FH⁸⁺ at a bond length of 0.12: a two-sided bound from Temple's inequality, with a James–Coolidge function

Electrons 1 and 2 move around two fixed nuclei on the z axis: A, of charge 9, at z = −0.06, and B, of charge 1, at z = 0.06. Electron 1's distances from them are a₁ and b₁, electron 2's are a₂ and b₂, u is the distance between the electrons, and ∇ acts on the coordinates of both. E is the ground-state energy. In atomic units, without the constant Coulomb energy between A and B,
  H = −∇²/2 + V, with V = −9/a₁ − 9/a₂ − 1/b₁ − 1/b₂ + 1/u.
The task is to bound E from both sides, without a basis set. Proved bounds are rounded outwards at each step, starting from unrounded values, and the window comes from the printed bounds.

Use the prolate spheroidal coordinates λ₁ = (a₁ + b₁)/0.12 and μ₁ = (a₁ − b₁)/0.12, let p₁ = λ₁² − μ₁², and likewise for electron 2, so that V = 1/u − 500λ₁/(3p₁) − 500λ₂/(3p₂) + 400μ₁/(3p₁) + 400μ₂/(3p₂). The ground state is unique and positive, so it is a function of λ₁, μ₁, λ₂, μ₂ and u that is symmetric in 1 and 2. With Δ = ∇²,
  |∇λ₁|² = 2500(λ₁² − 1)/(9p₁), |∇μ₁|² = 2500(1 − μ₁²)/(9p₁), |∇u|² = 2, Δλ₁ = 5000λ₁/(9p₁), Δμ₁ = −5000μ₁/(9p₁), Δu = 4/u,
  ∇λ₁·∇u = (λ₁(p₁ − λ₂² − μ₂² + 2500u²/9) + 2λ₂μ₁μ₂)/(2up₁),
  ∇μ₁·∇u = −(μ₁(−p₁ − λ₂² − μ₂² + 2500u²/9) + 2λ₁λ₂μ₂)/(2up₁),
and likewise with 1 and 2 exchanged. The other products of gradients are 0.

Let E₁ be the next level among states of this form. On these states (H − E)(H − E₁) ≥ 0, as no level lies between. For a trial state with mean ⟨H⟩ < E₁ and variance σ² = ⟨H²⟩ − ⟨H⟩², that gives
  ⟨H⟩ − σ²/(E₁ − ⟨H⟩) ≤ E ≤ ⟨H⟩ (Temple's inequality).
E₁ may be replaced by a proved lower bound that is still above ⟨H⟩, but not by a variational estimate, which is too high. So first bound E₁ from below.

Leaving out the repulsion can only lower each level, and leaves sums of two orbital energies. The two orbitals have opposite angular momenta about the axis, and a larger angular momentum costs more. The lowest such state of this form is 1σ², and every other is at least as high as 1σ2σ or 1π².

To bound the orbital energies from below, let T = (k² − ∇²)/2 for one electron, and let −U be its attraction to the nuclei. By the Birman–Schwinger principle, it has as many levels below −k²/2 as kT⁻¹U has eigenvalues above k. For one nucleus of charge Z, that operator's eigenvalues are Z/n, and its eigenfunctions are the Sturmians of shell n, which are hydrogen-like orbitals that all have the exponent k. Keep the shells n ≤ N on each nucleus, and raise its other eigenvalues to Z/(N + 1). The result is the constant 10/(N + 1) plus an operator of finite rank, whose eigenvalues come from the Sturmians' overlaps, such as (1 + kR) exp(−kR) for two 1s Sturmians a distance R apart. Solving for k, separately for each parity in x and y, gives these lower bounds:
  orbital | N = 1 | N = 2 | N = 3
  1σ | −47.46 | −47.18 | −47.10
  2σ | −13.06 | −12.74 | −12.71
  1π | −12.51 | −12.43 | −12.42
Those for N = 3 were verified in interval arithmetic. They give −59.81 for 1σ2σ and −24.84 for 1π², which proves E₁ ≥ −59.81.

Now take ψ = P exp(−S), with P a polynomial and S = α(λ₁ + λ₂) + β(μ₁ + μ₂). Then
  Hψ = (WP + ∇S·∇P − ΔP/2) exp(−S), with W = V + ΔS/2 − |∇S|²/2.
If every term of P has a factor 1 + u/2 or u², the pole 1/u cancels. The variance is the mean square of Hψ/ψ − ⟨H⟩, the deviation of the local energy. The tables of regions show where that is large, but do not steer the search. Each round screens the unused terms in a fixed list of 46, with rough integrals and exponents. It shortlists the three that look best and, at random, up to three that look poorer, optimizes these more accurately, and keeps whichever gives the least σ². From round 4 on, it also keeps the runner-up, not counting near-ties, if that cuts σ² by a further 12% or so. For each state that is kept, P is optimized again after S is rounded. These rounds are only computed, and the last state is then treated rigorously.

Start with S = 0.574(λ₁ + λ₂) + 0.497(μ₁ + μ₂) and P = 1 + u/2.
Then ⟨H⟩ ≈ −88.27 and σ² ≈ 9.1. Temple's correction is about 9.1/28 ≈ 0.33.

Round 1. Of five regions, which may overlap, these have the largest shares of the variance:
  region | probability | share of σ² | mean deviation there
  u < 0.1 | 9% | 18% | −1.7
  an electron within 0.05 of a nucleus | 15% | 47% | −1
  μ₁μ₂ > 0.4 | 17% | 26% | −1.8
With the parameters that minimize σ² for each shortlisted term:
  term | its coefficient | ⟨H⟩ | σ²
  (1 + u/2)(μ₁² + μ₂²) | 0.015 | −88.27 | 4.41
  u²(μ₁ + μ₂) | 0.14 | −88.27 | 8.42
  (1 + u/2)(λ₁μ₂² + λ₂μ₁²) | 0.0036 | −88.27 | 5.46
  μ₁μ₂u³ | no gain (meaning under about 1%)
  (1 + u/2)(λ₁μ₁² + λ₂μ₂²) | 0.010 | −88.27 | 5.64
Keep (1 + u/2)(μ₁² + μ₂²). Rounded, S = 0.57(λ₁ + λ₂) + 0.486(μ₁ + μ₂) and P = (1 + u/2)(1 + 0.015(μ₁² + μ₂²)).
Then ⟨H⟩ ≈ −88.27 and σ² ≈ 4.4. Temple's correction is about 4.4/28 ≈ 0.16.

Round 2. Of five regions, which may overlap, these have the largest shares of the variance:
  region | probability | share of σ² | mean deviation there
  u < 0.1 | 9% | 22% | −2.5
  an electron within 0.05 of a nucleus | 15% | 21% | −0.3
  μ₁μ₂ > 0.4 | 17% | 22% | −1.1
With the parameters that minimize σ² for each shortlisted term:
  term | its coefficient | ⟨H⟩ | σ²
  u²(λ₁ + λ₂) | −0.037 | −88.28 | 3.02
  u³ | −0.61 | −88.29 | 3.06
  (1 + u/2)(μ₁ + μ₂) | no gain
  u² | −0.50 | −88.29 | 1.35
  μ₁μ₂u² | 0.053 | −88.28 | 4.37
Keep u². Rounded, S = 0.565(λ₁ + λ₂) + 0.484(μ₁ + μ₂) and P = (1 + u/2)(1 + 0.017(μ₁² + μ₂²)) − 0.5u².
Then ⟨H⟩ ≈ −88.29 and σ² ≈ 1.4. Temple's correction is about 1.4/28 ≈ 0.050.

Round 3. Of five regions, which may overlap, these have the largest shares of the variance:
  region | probability | share of σ² | mean deviation there
  an electron within 0.05 of a nucleus | 15% | 32% | −0.4
  an electron over 0.3 from both nuclei | 13% | 20% | −0.9
  μ₁μ₂ > 0.4 | 18% | 19% | 0.1
With the parameters that minimize σ² for each shortlisted term:
  term | its coefficient | ⟨H⟩ | σ²
  (1 + u/2)(μ₁²μ₂ + μ₁μ₂²) | −0.0018 | −88.293 | 1.31
  u³ | 0.59 | −88.296 | 0.983
  (1 + u/2)(λ₁ + λ₂) | 0.028 | −88.293 | 1.23
  u²(λ₁ + λ₂) | 0.030 | −88.296 | 1.09
  (1 + u/2)(λ₁μ₂² + λ₂μ₁²) | no gain
  (1 + u/2)(λ₁³ + λ₂³) | 0.00011 | −88.296 | 1.10
Keep u³. Rounded, S = 0.565(λ₁ + λ₂) + 0.484(μ₁ + μ₂) and P = (1 + u/2)(1 + 0.017(μ₁² + μ₂²)) − 0.8u² + 0.6u³.
Then ⟨H⟩ ≈ −88.295 and σ² ≈ 0.99. Temple's correction is about 0.99/28 ≈ 0.035.

Round 4. Of five regions, which may overlap, these have the largest shares of the variance:
  region | probability | share of σ² | mean deviation there
  an electron within 0.05 of a nucleus | 15% | 38% | −0.3
  an electron over 0.3 from both nuclei | 13% | 21% | −0.8
  μ₁μ₂ > 0.4 | 18% | 23% | 0.3
With the parameters that minimize σ² for each shortlisted term:
  term | its coefficient | ⟨H⟩ | σ²
  u²(μ₁²μ₂ + μ₁μ₂²) | no gain
  μ₁μ₂u² | no gain
  (1 + u/2)(λ₁² + λ₂²) | 0.00086 | −88.298 | 0.872
Two more, within 2% of the best, are left out of the table.
Keep (1 + u/2)(λ₁² + λ₂²). Rounded, S = 0.568(λ₁ + λ₂) + 0.484(μ₁ + μ₂) and P = (1 + u/2)(1 + 0.017(μ₁² + μ₂²) + 0.0009(λ₁² + λ₂²)) − 0.8u² + 0.5u³.
Then ⟨H⟩ ≈ −88.297 and σ² ≈ 0.88. Temple's correction is about 0.88/28 ≈ 0.031.

Round 5. Of five regions, which may overlap, these have the largest shares of the variance:
  region | probability | share of σ² | mean deviation there
  u < 0.1 | 9% | 17% | −0.1
  an electron within 0.05 of a nucleus | 15% | 39% | −0.2
  μ₁μ₂ > 0.4 | 18% | 24% | 0.3
With the parameters that minimize σ² for each shortlisted term:
  term | its coefficient | ⟨H⟩ | σ²
  λ₁λ₂(1 + u/2) | −0.0012 | −88.299 | 0.766
  (1 + u/2)(λ₁²λ₂ + λ₁λ₂²) | −0.00011 | −88.299 | 0.735
  (1 + u/2)(μ₁³ + μ₂³) | 0.0021 | −88.297 | 0.773
  (1 + u/2)(μ₁ + μ₂) | no gain
  (1 + u/2)(λ₁μ₁² + λ₂μ₂²) | −0.0012 | −88.298 | 0.859
Keep (1 + u/2)(λ₁²λ₂ + λ₁λ₂²). Rounded, S = 0.566(λ₁ + λ₂) + 0.483(μ₁ + μ₂) and P = (1 + u/2)(1 + 0.017(μ₁² + μ₂²) + 0.001(λ₁² + λ₂²) − 0.0001(λ₁²λ₂ + λ₁λ₂²)) − 0.9u² + 0.7u³.
Then ⟨H⟩ ≈ −88.299 and σ² ≈ 0.75. Temple's correction is about 0.75/28 ≈ 0.027.

Round 6. With the parameters that minimize σ² for each shortlisted term:
  term | its coefficient | ⟨H⟩ | σ²
  (1 + u/2)(μ₁³ + μ₂³) | 0.0020 | −88.299 | 0.637
  (1 + u/2)(λ₁²μ₁ + λ₂²μ₂) | 0.00055 | −88.300 | 0.674
  (1 + u/2)(λ₁μ₂² + λ₂μ₁²) | no gain
  (1 + u/2)(λ₁μ₁μ₂ + λ₂μ₁μ₂) | no gain
One more, within 2% of the best, is left out of the table.
Keep (1 + u/2)(μ₁³ + μ₂³). Rounded, S = 0.566(λ₁ + λ₂) + 0.485(μ₁ + μ₂) and P = (1 + u/2)(1 + 0.018(μ₁² + μ₂²) + 0.001(λ₁² + λ₂²) − 0.0001(λ₁²λ₂ + λ₁λ₂²) + 0.002(μ₁³ + μ₂³)) − 0.9u² + 0.7u³.
Then ⟨H⟩ ≈ −88.299 and σ² ≈ 0.65. Temple's correction is about 0.65/28 ≈ 0.023.

Round 7. Of five regions, which may overlap, these have the largest shares of the variance:
  region | probability | share of σ² | mean deviation there
  u < 0.1 | 9% | 17% | within ±0.05
  an electron within 0.05 of a nucleus | 15% | 37% | within ±0.05
  μ₁μ₂ > 0.4 | 18% | 28% | 0.4
With the parameters that minimize σ² for each shortlisted term:
  term | its coefficient | ⟨H⟩ | σ²
  u³(λ₁μ₂ + λ₂μ₁) | no gain
  u⁴ | −0.66 | −88.299 | 0.590
  u²(λ₁μ₂ + λ₂μ₁) | no gain
  (1 + u/2)(λ₁²μ₁ + λ₂²μ₂) | 0.00058 | −88.300 | 0.567
  (1 + u/2)(λ₁μ₁ + λ₂μ₂) | 0.0040 | −88.301 | 0.502
Keep (1 + u/2)(λ₁μ₁ + λ₂μ₂). Rounded, S = 0.565(λ₁ + λ₂) + 0.489(μ₁ + μ₂) and P = (1 + u/2)(1 + 0.018(μ₁² + μ₂²) + 0.0011(λ₁² + λ₂²) − 0.0001(λ₁²λ₂ + λ₁λ₂²) + 0.003(μ₁³ + μ₂³) + 0.004(λ₁μ₁ + λ₂μ₂)) − 0.86u² + 0.6u³.
Then ⟨H⟩ ≈ −88.301 and σ² ≈ 0.51. Temple's correction is about 0.51/28 ≈ 0.018.

Round 8. With the parameters that minimize σ² for each shortlisted term:
  term | its coefficient | ⟨H⟩ | σ²
  u²(λ₁ + λ₂) | 0.024 | −88.301 | 0.471
  u⁴ | −0.64 | −88.301 | 0.457
  u³(μ₁ + μ₂) | no gain
  u³(λ₁ + λ₂) | −0.012 | −88.301 | 0.497
One more, within 2% of the best, is left out of the table.
Keep u⁴. Rounded, S = 0.565(λ₁ + λ₂) + 0.488(μ₁ + μ₂) and P = (1 + u/2)(1 + 0.018(μ₁² + μ₂²) + 0.001(λ₁² + λ₂²) − 0.000098(λ₁²λ₂ + λ₁λ₂²) + 0.0026(μ₁³ + μ₂³) + 0.0038(λ₁μ₁ + λ₂μ₂)) − u² + 1.2u³ − 0.6u⁴.
Then ⟨H⟩ ≈ −88.301 and σ² ≈ 0.47. Temple's correction is about 0.47/28 ≈ 0.017.

Round 9. Of five regions, which may overlap, these have the largest shares of the variance:
  region | probability | share of σ² | mean deviation there
  u < 0.1 | 9% | 22% | 0.2
  an electron within 0.05 of a nucleus | 15% | 44% | within ±0.05
  μ₁μ₂ > 0.4 | 17% | 34% | 0.1
With the parameters that minimize σ² for each shortlisted term:
  term | its coefficient | ⟨H⟩ | σ²
  λ₁λ₂u² | 0.0069 | −88.301 | 0.379
  u³(μ₁²μ₂ + μ₁μ₂²) | no gain
  (1 + u/2)(λ₁μ₁μ₂ + λ₂μ₁μ₂) | no gain
  u²(λ₁ + λ₂) | 0.029 | −88.301 | 0.416
  (1 + u/2)(λ₁λ₂μ₁ + λ₁λ₂μ₂) | −0.00047 | −88.301 | 0.420
Keep λ₁λ₂u². Rounded, S = 0.564(λ₁ + λ₂) + 0.488(μ₁ + μ₂) and P = (1 + u/2)(1 + 0.018(μ₁² + μ₂²) + 0.0012(λ₁² + λ₂²) − 0.0002(λ₁²λ₂ + λ₁λ₂²) + 0.0026(μ₁³ + μ₂³) + 0.004(λ₁μ₁ + λ₂μ₂)) − 1.1u² + 1.4u³ − u⁴ + 0.007λ₁λ₂u².
Then ⟨H⟩ ≈ −88.301 and σ² ≈ 0.39. Temple's correction is about 0.39/28 ≈ 0.014.

Round 10. With the parameters that minimize σ² for each shortlisted term:
  term | its coefficient | ⟨H⟩ | σ²
  (1 + u/2)(λ₁μ₂ + λ₂μ₁) | −0.00060 | −88.302 | 0.360
  u²(μ₁² + μ₂²) | −0.016 | −88.301 | 0.364
  (1 + u/2)(λ₁λ₂μ₁ + λ₁λ₂μ₂) | −0.00056 | −88.302 | 0.326
  u³(μ₁ + μ₂) | no gain
Keep (1 + u/2)(λ₁λ₂μ₁ + λ₁λ₂μ₂). Rounded, S = 0.564(λ₁ + λ₂) + 0.488(μ₁ + μ₂) and P = (1 + u/2)(1 + 0.018(μ₁² + μ₂²) + 0.0012(λ₁² + λ₂²) − 0.00024(λ₁²λ₂ + λ₁λ₂²) + 0.0026(μ₁³ + μ₂³) + 0.0056(λ₁μ₁ + λ₂μ₂) − 0.0006(λ₁λ₂μ₁ + λ₁λ₂μ₂)) − 1.06u² + 1.4u³ − u⁴ + 0.008λ₁λ₂u².
Then ⟨H⟩ ≈ −88.302 and σ² ≈ 0.34. Temple's correction is about 0.34/28 ≈ 0.012.

Round 11. Of five regions, which may overlap, these have the largest shares of the variance:
  region | probability | share of σ² | mean deviation there
  u < 0.1 | 9% | 25% | within ±0.05
  an electron within 0.05 of a nucleus | 15% | 46% | −0.1
  μ₁μ₂ > 0.4 | 17% | 35% | within ±0.05
With the parameters that minimize σ² for each shortlisted term:
  term | its coefficient | ⟨H⟩ | σ²
  u²(μ₁² + μ₂²) | −0.021 | −88.302 | 0.300
  (1 + u/2)(λ₁²μ₁ + λ₂²μ₂) | −0.00031 | −88.302 | 0.322
  u²(λ₁μ₂² + λ₂μ₁²) | −0.0023 | −88.302 | 0.308
  u³(μ₁² + μ₂²) | −0.034 | −88.302 | 0.310
Keep u²(μ₁² + μ₂²). Rounded, S = 0.564(λ₁ + λ₂) + 0.488(μ₁ + μ₂) and P = (1 + u/2)(1 + 0.019(μ₁² + μ₂²) + 0.0013(λ₁² + λ₂²) − 0.000244(λ₁²λ₂ + λ₁λ₂²) + 0.0027(μ₁³ + μ₂³) + 0.006(λ₁μ₁ + λ₂μ₂) − 0.00062(λ₁λ₂μ₁ + λ₁λ₂μ₂)) − 1.04u² + 1.4u³ − u⁴ + 0.0075λ₁λ₂u² − 0.02u²(μ₁² + μ₂²).
Then ⟨H⟩ ≈ −88.301 and σ² ≈ 0.31. Temple's correction is about 0.31/28 ≈ 0.011.
One more round still finds a gain, but only 11 rounds were planned, so stop here.

For the last state kept, Neumann's expansion of 1/u reduces the integrals to one dimension, where they were enclosed in interval arithmetic. One term of (Hψ)² has a factor 1/u², which that expansion can't treat. It is the square of a vector's component along the line between the electrons, and where they are close it was bounded by the whole vector's square, which adds a little to the variance. The result is ⟨H⟩ ≈ −88.30129 and σ² ≤ 0.316. Temple's correction is at most 0.316/28.4 ≤ 0.0112, which proves −88.3125 ≤ E ≤ −88.3012, a window of 0.011.